17 strictly correlated electrons in a Gaussian dot

In the continuous plane, 17 electrons have a density ρ ∝ exp(−r²). Pairs at distance d repel with w = 1/d. V is the least mean repulsion of any plan, a joint distribution of the 17 positions with density ρ.

Bounds on V are rounded outwards (lower ones down, upper ones up), and percentages come from the printed numbers unless stated otherwise.

A first bound uses only ∫r²ρ = 17·1 = 17. As Σ_{i<j} d² = 17Σ|r_i|² − |Σr_i|², the mean d² of the 136 pairs is at most (1/8)·17 = 2.125, and since w is falling and convex in d², V is at least 136 times w at that d²: V ≥ 93.

Upper bounds. The mean number N(r) within r is 1, 2, … at r = 0.246, 0.354, 0.441, 0.518, 0.590, 0.660, 0.728, 0.797, 0.868, 0.942, 1.02, 1.11, 1.20, 1.32, 1.46, 1.68. Cut ρ into 1700 thin annuli of equal weight, deal them into 100 equally likely configurations, optimize each one's angles and rotate it at random. Placing electrons at N(r) = t, 1 + t, 2 + t, … for 0 < t < 1 gives V ≤ 130.333, the zigzag t, 2 − t, 2 + t, 4 − t, 4 + t, … gives 130.107, and annealing the deal gives 130.018 (8 s).

Lower bounds. Suppose w ≥ g = u(r) + u(r′) + Σ_{l≤L} K_l(r, r′) cos lθ at all radii and mutual angles θ, where each kernel K_l is positive semidefinite. Summed over all pairs and self-pairs, its term is a sum of squared multipole moments, which average at least those of ρ (zero for l > 0). So V ≥ 16∫ρu + ½∬ρρK₀ − ½Σ∫ρK_l(r, r). A semidefinite program finds g in 20 radial splines, and interval arithmetic checks it everywhere, lowering it slightly where needed. Gaps to the best plan are relative to its repulsion:
L | unknowns | V ≥ | gap | time | g at r = r′ = 0.83
0 | 210 | 89.250 | 31% | 5 s | 0.602
1 | 420 | 114.195 | 12% | 8 s | 0.850 + 0.372 cos θ
2 | 630 | 123.505 | 5.0% | 10 s | 0.995 + 0.579 cos θ + 0.187 cos 2θ
3 | 840 | 127.411 | 2.0% | 9 s | 1.092 + 0.723 cos θ + 0.304 cos 2θ + 0.101 cos 3θ
4 | 1050 | 129.035 | 0.76% | 9 s | 1.157 + 0.825 cos θ + 0.381 cos 2θ + 0.166 cos 3θ + 0.055 cos 4θ
6 | 1470 | 129.861 | 0.12% | 16 s | 1.228 + 0.943 cos θ + 0.480 cos 2θ + 0.245 cos 3θ + 0.116 cos 4θ + 0.046 cos 5θ + 0.013 cos 6θ
8 | 1890 | 129.896 | 0.094% | 23 s | 1.239 + 0.960 cos θ + 0.494 cos 2θ + 0.257 cos 3θ + 0.126 cos 4θ + 0.055 cos 5θ + 0.019 cos 6θ + 0.004 cos 7θ
12 | 2730 | 129.900 | 0.091% | 51 s | 1.239 + 0.960 cos θ + 0.493 cos 2θ + 0.257 cos 3θ + 0.126 cos 4θ + 0.055 cos 5θ + 0.019 cos 6θ + 0.005 cos 7θ + 0.001 cos 11θ
Terms of g under 0.0005 in size are left out.

So 129.900 ≤ V ≤ 130.018. What follows is uncertified. In the best plan, multipole fluctuations account for 5% of the unrounded gap (l = 1), 9% (l = 2), 7% (l = 3), 3% (l = 4), 2% (l = 5), 3% (l = 6) and 2% (l = 7). The rest is any other l, w − g on the plan's pairs, and discretization.

The bound's derivative approximates the Kantorovich potential v = δV/δρ; a trap −v would balance the repulsion. The last three columns are averages over the best plan, for an electron at r and for the count within r:
r | N(r) | ρ | v − v(2.1) | r² × outward force | distance to nearest neighbour | count's variance
0.11 | 0.20 | 5.3 | 15.3 | 0.03 | 0.45 | 0.2
0.19 | 0.60 | 5.2 | 15.0 | 0.15 | 0.44 | 0.2
0.39 | 2.40 | 4.6 | 13.7 | 1.24 | 0.48 | 0.4
0.53 | 4.16 | 4.1 | 12.5 | 2.78 | 0.48 | 0.3
0.65 | 5.86 | 3.5 | 11.2 | 4.56 | 0.49 | 0.3
0.77 | 7.60 | 3.0 | 9.93 | 6.57 | 0.53 | 0.3
0.9 | 9.44 | 2.4 | 8.49 | 8.85 | 0.56 | 0.6
1 | 10.75 | 2.0 | 7.40 | 10.54 | 0.60 | 0.4
1.2 | 12.97 | 1.3 | 5.42 | 13.16 | 0.68 | 0.3
1.4 | 14.61 | 0.76 | 3.76 | 14.76 | 0.77 | 0.4
1.8 | 16.33 | 0.21 | 1.29 | 16.33 | 1.0 | 0.3
2.1 | 16.79 | 0.066 | 0 | 16.60 | 1.2 | 0.2

How closely the rounded series for g follow w at r = r′ = 0.83 (rounded and not yet lowered, they can slightly exceed it):
θ | w | L = 1 | L = 2 | L = 4 | L = 12
15° | 4.615 | 1.209 | 1.716 | 2.429 | 2.850
30° | 2.328 | 1.172 | 1.590 | 2.034 | 2.184
45° | 1.574 | 1.113 | 1.404 | 1.568 | 1.574
60° | 1.205 | 1.036 | 1.191 | 1.186 | 1.202
75° | 0.990 | 0.946 | 0.983 | 0.951 | 0.990
90° | 0.852 | 0.850 | 0.808 | 0.831 | 0.853
105° | 0.759 | 0.754 | 0.683 | 0.758 | 0.760
120° | 0.696 | 0.664 | 0.612 | 0.693 | 0.695
150° | 0.624 | 0.528 | 0.587 | 0.606 | 0.623
180° | 0.602 | 0.478 | 0.603 | 0.602 | 0.599

Each program's dual is a relaxed pair distribution. In any plan 17 + 2⟨Σ_{i<j} cos lθ⟩ is a mean square, but these distributions need to keep it nonnegative only for l ≤ L:
l | L = 1 | L = 2 | L = 4 | L = 12 | plan
1 | 0.1 | 0.3 | 0.04 | 0.1 | 0.1
2 | −246 | 0.3 | 1.4 | 0.8 | 0.6
3 | 62 | −231 | 1.0 | 4 | 4
4 | 264 | 79 | 4 | 1.2 | 1.2
5 | −55 | 36 | −176 | 5 | 7
6 | −202 | 223 | 96 | 17 | 9